The quadrupole moment Θ_xx of dibenzofuran from energy bounds alone

Dibenzofuran, C₁₂H₈O, has the SMILES c1ccc2c(c1)oc1ccccc12, whose order numbers its heavy atoms. It is held planar, with these (y, z) in Å and their images under y → −y: C1 (−3.40, 0.41), C2 (−3.06, −0.96), C3 (−1.73, −1.36), C4 (−0.73, −0.39), C5 (−1.10, 0.97), C6 (−2.42, 1.40), O7 (0, 1.80). Hydrogens lie on the outer bisectors, with C–H = 1.09 Å. Ĥ is the Coulomb Hamiltonian of 8 of its 14 valence π electrons (80 electrons in all are frozen) in 8 orbitals: π₄² π₅² π₆² π₇² of Hartree–Fock (RHF) in 6-31G, and the lowest 4 of the 6 virtual π combinations closest to the STO-3G space. Its rounded integrals define a finite-basis problem, not the continuum one. Energies are in mEh, with totals counted from E(RHF) = −533.747 Eh. The Fock levels are π₄ −390 (17% each on C1 and C10), π₅ −353 (14% each on C12 and C3), π₆ −315, π₇ −298 (17% each on C1 and C10), π₈ 170 (16% each on C1 and C10), π₉ 217 (15% each on C11 and C2), π₁₀ 239 (15% each on C5 and C8) and π₁₁ 274 (18% each on C1 and C10). Percentages are uncertified weights of orbitals on atoms and, below, of vectors in excitations i → a of the RHF determinant (only the largest are listed).

ψ is the lowest of 900 ¹A₁ states (in C₂v), and A is the quadrupole moment Θ_xx, ½Σq(3x² − r²) over all charges q, about the centre of nuclear charge (in ea₀²). Operators are projected on these states. Enclose ⟨A⟩ in ψ from the concavity of the lowest energy of Ĥ + λA, using a sharp floor under the second level and these trial states, found anew at each λ in fixed orbitals: configuration interaction truncated by excitation rank. Bounds are rounded outwards. Widths are taken from the printed bounds; other table entries, intermediate steps and diagnostics use unrounded values.

As exceptions, the worked example's bounds on ⟨A⟩, its δ, each λ* and ratios quoted in the text come from the printed numbers. The Ritz bound U is rounded up, and Temple's L down.

Shell by shell, RHF gives −92.446 (nuclei and frozen electrons) + 2×10.769 (π₄) + 2×10.000 (π₅) + 2×9.905 (π₆) + 2×9.610 (π₇) ≈ −11.88. A's spectrum lies between A₋ = −49.4 and A₊ = 31.4. With ψ as a trial state, the lowest ¹A₁ level of Ĥ + λ(A + 12) obeys E₀(λ) ≤ E₀(0) + λ(⟨A⟩ + 12). So ⟨A⟩ is enclosed by a Ritz bound U ≥ E₀(0) and Temple's L = E − σ²/(β − E) ≤ E₀(±λ), where E and σ are a trial state's mean energy and spread. β is the second level (at λ = 0, 53% π₆ → π₈) rounded down, and is proved by an untimed Cholesky factorization after lifting the lowest state. λ is in mEh per ea₀².

CISDT (289 functions) has U = −65.0. At λ = 10, L = −91.88 − 63.168²/(220 + 91.88) ≈ −104.7, so ⟨A⟩ ≥ −12 + (−104.7 + 65.0)/10 ≈ −16.0. At λ = −10, L = −96.89 − 64.626²/(201 + 96.89) ≈ −111.0, so ⟨A⟩ ≤ −12 + (−65.0 + 111.0)/10 ≈ −7.4.
λ | E | σ | β | L | ⟨A⟩
−50 | −786.4 | 138 | −410 | −837.2 | ≤ 3.5
−20 | −186.4 | 55.5 | 120 | −196.5 | ≤ −5.4
−10 | −96.9 | 64.6 | 201 | −111.0 | ≤ −7.4
−5 | −73.6 | 73.3 | 224 | −91.7 | ≤ −6.6
−2 | −66.7 | 76.2 | 231 | −86.2 | ≤ −1.4
0 | −65.0 | 76.7 | 234 | −84.7 | –
2 | −65.8 | 75.8 | 235 | −85.0 | ≥ −22.0
5 | −71.3 | 72.5 | 233 | −88.6 | ≥ −16.8
10 | −91.9 | 63.2 | 220 | −104.7 | ≥ −16.0
20 | −173.2 | 52.2 | 161 | −181.4 | ≥ −17.9
50 | −704.1 | 103 | −247 | −727.3 | ≥ −25.3

Summed over excited states, the uncertified curvature −E₀″(0) is χ = 2×1.95²/422 (37% π₆ → π₁₀) + 2×10.9²/462 (25% π₇ → π₁₁) + … ≈ 0.561. If the uncertainty δ = U − L(0) = 19.7 and χ stayed constant, ±λ would give a width of 2δ/λ + χλ, which is least, 9.4, at λ* = √(39.4/0.561) ≈ 8.4. Of the actual 8.6, rounding aside, about 66% comes from curvature, 24% from the errors of L and the rest from the error of U.

For each trial space, trying round λ in a range set by λ*, the excitation gap and A's spread, and with the width in units of 0.117, the distance from RHF's −11.877 to the uncertified true −11.760:
trial | dimension | ms each | δ | λ* | best λ tried | lower | upper | width
RHF | 1 | <0.1 | 230 | 29 | ±10 | −46 | 25 | 610
CISD | 81 | 0.4 | 20 | 8.4 | ±10 | −18 | −5 | 110
CISDT | 289 | 3 | 20 | 8.4 | ±10 | −16.0 | −7.4 | 74
CISDTQ | 611 | 16 | 0.79 | 1.7 | ±2 | −12.8 | −10.7 | 18
CISDTQ5 | 819 | 43 | 0.72 | 1.6 | ±2 | −12.7 | −10.8 | 16
CISDTQ56 | 891 | 50 | 0.0086 | 0.18 | ±0.2 | −11.86 | −11.66 | 1.7

From CISDT to CISDTQ56, δ shrinks 2300-fold and the width 43-fold. The RHF value, −11.877, is first excluded by CISDTQ56, and that proves that correlation in this space raises ⟨A⟩ by 0.01 to 0.22 ea₀². ⟨A⟩ is negative, as CISD is the first to prove. Of the uncertified shift, 0.117, changes of occupation (chiefly π₅ −0.046, π₆ −0.050, π₇ −0.057, π₈ +0.058 and π₉ +0.049) supply 0.138. The other −0.021 is off-diagonal, A_pq times the density matrix, with its largest terms from π₄–π₈ (2×4.98×0.0164 ≈ 0.16), π₆–π₁₀ (2×4.81×(−0.0134) ≈ −0.13) and π₅–π₉ (2×4.96×(−0.00365) ≈ −0.036).